Tangent bounds for a 3D quantum dot with 18 electrons (12 up, 6 down) at coupling 2

In the 3D continuum and in oscillator units, 18 electrons (12 up, 6 down) have H = Σ (pᵢ² + rᵢ²)/2 + Σ 2/rᵢⱼ, with 153 pairs. Bound the lowest energy E.

Final and intermediate bounds are rounded outwards (lower ones down, upper ones up), with their coefficients rounded in the safe direction. Gaps come from the printed bounds.

1. No repulsion. The shells hold 1, 3, 6, 2 up and 1, 3, 2 down, with 28 quanta in all, so E ≥ 28 + 27 = 55.

2. One tangent. 1/r is convex in r², so 1/r ≥ 3/(2d) − r²/(2d³) for any d > 0, which leaves a solvable oscillator. The sum of rᵢⱼ² is the particle number times the sum of squared distances from the centre of mass, so only the relative modes soften, to a frequency Ω. Here Ω² = 1 − 36/d³ and the constant is 459/d. Filling shells, the relative modes give at least (107/2)Ω. At and near the optimized d:
d = 3.6: Ω = √(1 − 36/3.6³) ≥ 0.4779 and E ≥ 3/2 + (107/2)·0.4779 + 459/3.6 ≥ 154.56
d = 4.5: Ω = √(1 − 36/4.5³) ≥ 0.7777 and E ≥ 3/2 + (107/2)·0.7777 + 459/4.5 ≥ 145.10

3. A tangent for each kind of pair. Take d = 3.54 for the 72 ↑↓ pairs, 3.7 for the 66 ↑↑ pairs and 3.6 for the 15 ↓↓ pairs.
The ↑ and ↓ clouds oscillate against each other at √(1 − 36/3.54³) ≥ 0.4341.
Within ↑ there are at least 75/2 quanta with zero-point motion, at √(1 − 24/3.7³ − 12/3.54³) ≥ 0.5056.
Within ↓ there are at least 29/2 quanta with zero-point motion, at √(1 − 12/3.6³ − 24/3.54³) ≥ 0.4492.
E ≥ 3/2 + (3/2)·0.4341 + (75/2)·0.5056 + (29/2)·0.4492 + 216/3.54 + 198/3.7 + 45/3.6 ≥ 154.65.

4. Onsager's smearing. Smear each electron over a ball of radius 0.38R, which can only lower the repulsion, and add an opposite ball of charge 18 and radius R at their centre of mass. The field's energy is positive, a ball's own is 0.6Q²/radius, and the big one's potential at a distance s is at least 18(3R² − s²)/(2R³). So Σ 1/rᵢⱼ ≥ C/R − Σ rᵢⱼ²/(2R³), with C = 1.5·18² − 0.3·18²·0.38² − 0.6·18² − 0.6·18/0.38 ≥ 249.1, where step 2 had 229.5.
R = 3.57: Ω = √(1 − 36/3.57³) ≥ 0.4569 and E ≥ 3/2 + (107/2)·0.4569 + 498.2/3.57 ≥ 165.49

5. A determinant. Fill the unit oscillator's orbitals, labelled by Cartesian quanta: (0,0,0) (1,0,0) (0,1,0) (0,0,1) (2,0,0) (1,1,0) (1,0,1) (0,2,0) (0,1,1) (0,0,2) (1,1,1) (0,2,1) for spin up; (0,0,0) (1,0,0) (0,1,0) (0,0,1) (1,1,0) (1,0,1) for spin down. The pair distribution follows from the form factors ⟨a|e^(ik·r)|b⟩, quoted without e^(−x/2), where x = k²/2. Each mode contributes the Laguerre polynomial Lₙ(y) on the diagonal, and the squared modulus (m!/n!)y^(n−m)[Lₘ^(n−m)(y)]² between m < n quanta, with y half the square of that component of k.
Averaged over directions, the square of the diagonal form factors' sum is 324 − 336x + 125.6x² − 146x³/7 + 74x⁴/45 − 208x⁵/3465 + 67x⁶/60060.
Exchange removes the sum of all squared moduli, 12 + 5.8x² − 20x³/21 + 19x⁴/70 − x⁵/693 + 67x⁶/60060 (spin up) and 6 + 5x²/3 + 8x⁴/315 (spin down).
Halving the rest, Σ⟨e^(ik·rᵢⱼ)⟩ = (153 − 168x + 886x²/15 − 209x³/21 + 283x⁴/420 − 29x⁵/990)e^(−x). By Fourier transformation, xʲe^(−x) adds to ⟨rˢ⟩ the Gaussian's value times (−s/2)(1 − s/2)…(j − 1 − s/2).
In Σ⟨1/rᵢⱼ⟩ the powers of x count as 1, 1/2, 3/4, 15/8, … times √(2/π), which gives (153 − 84 + 44.3 − 1045/56 + 283/64 − 609/704)·√(2/π) ≤ 78.350.
No particle can lose a quantum, so the centre of mass is in its ground state, and the relative motion has the oscillator energy 28 + 51/2 = 107/2, half of it kinetic.

6. The upper bound. Stretching only the relative coordinates by t gives ⟨H⟩ ≤ 3/2 + 107/(4t²) + 107t²/4 + 156.7/t. At t = 1.53, E ≤ 177.97.

Result: 165.49 ≤ E ≤ 177.97. Relative to the trial energy's rise above step 1, 122.97, the gaps are 19.0% (one tangent), 19.0% (tangents by spin) and 10.1% (Onsager). The trial state's pairs have an rms distance of 1.53·√(18·(107/2)/153) ≈ 3.84 and a mean 1/r of 0.335, where step 2's tangent at d = 3.6 credits them with 0.259.

The smearing and the same determinant at other couplings, with gaps relative to the upper bound's rise above 55:
Coupling 0.4: 81.009 ≤ 3/2 + (107/2)·√(1 − 7.2/2.7³) + 99.64/2.7 ≤ E ≤ 3/2 + (107/4)(1.14² + 1/1.14²) + 31.34/1.14 ≤ 84.339, a gap of 11.4%
Coupling 1.2: 126.14 ≤ 3/2 + (107/2)·√(1 − 21.6/3.2³) + 298.92/3.2 ≤ E ≤ 3/2 + (107/4)(1.36² + 1/1.36²) + 94.02/1.36 ≤ 134.58, a gap of 10.6%
Coupling 3: 209.53 ≤ 3/2 + (107/2)·√(1 − 54/3.97³) + 747.3/3.97 ≤ E ≤ 3/2 + (107/4)(1.7² + 1/1.7²) + 235.05/1.7 ≤ 226.33, a gap of 9.8%
Coupling 5: 286.94 ≤ 3/2 + (107/2)·√(1 − 90/4.6³) + 1245.5/4.6 ≤ E ≤ 3/2 + (107/4)(2² + 1/2²) + 391.75/2 ≤ 311.07, a gap of 9.4%
Coupling 10: 447.4 ≤ 3/2 + (107/2)·√(1 − 180/5.7³) + 2491/5.7 ≤ E ≤ 3/2 + (107/4)(2.5² + 1/2.5²) + 783.5/2.5 ≤ 486.4, a gap of 9.0%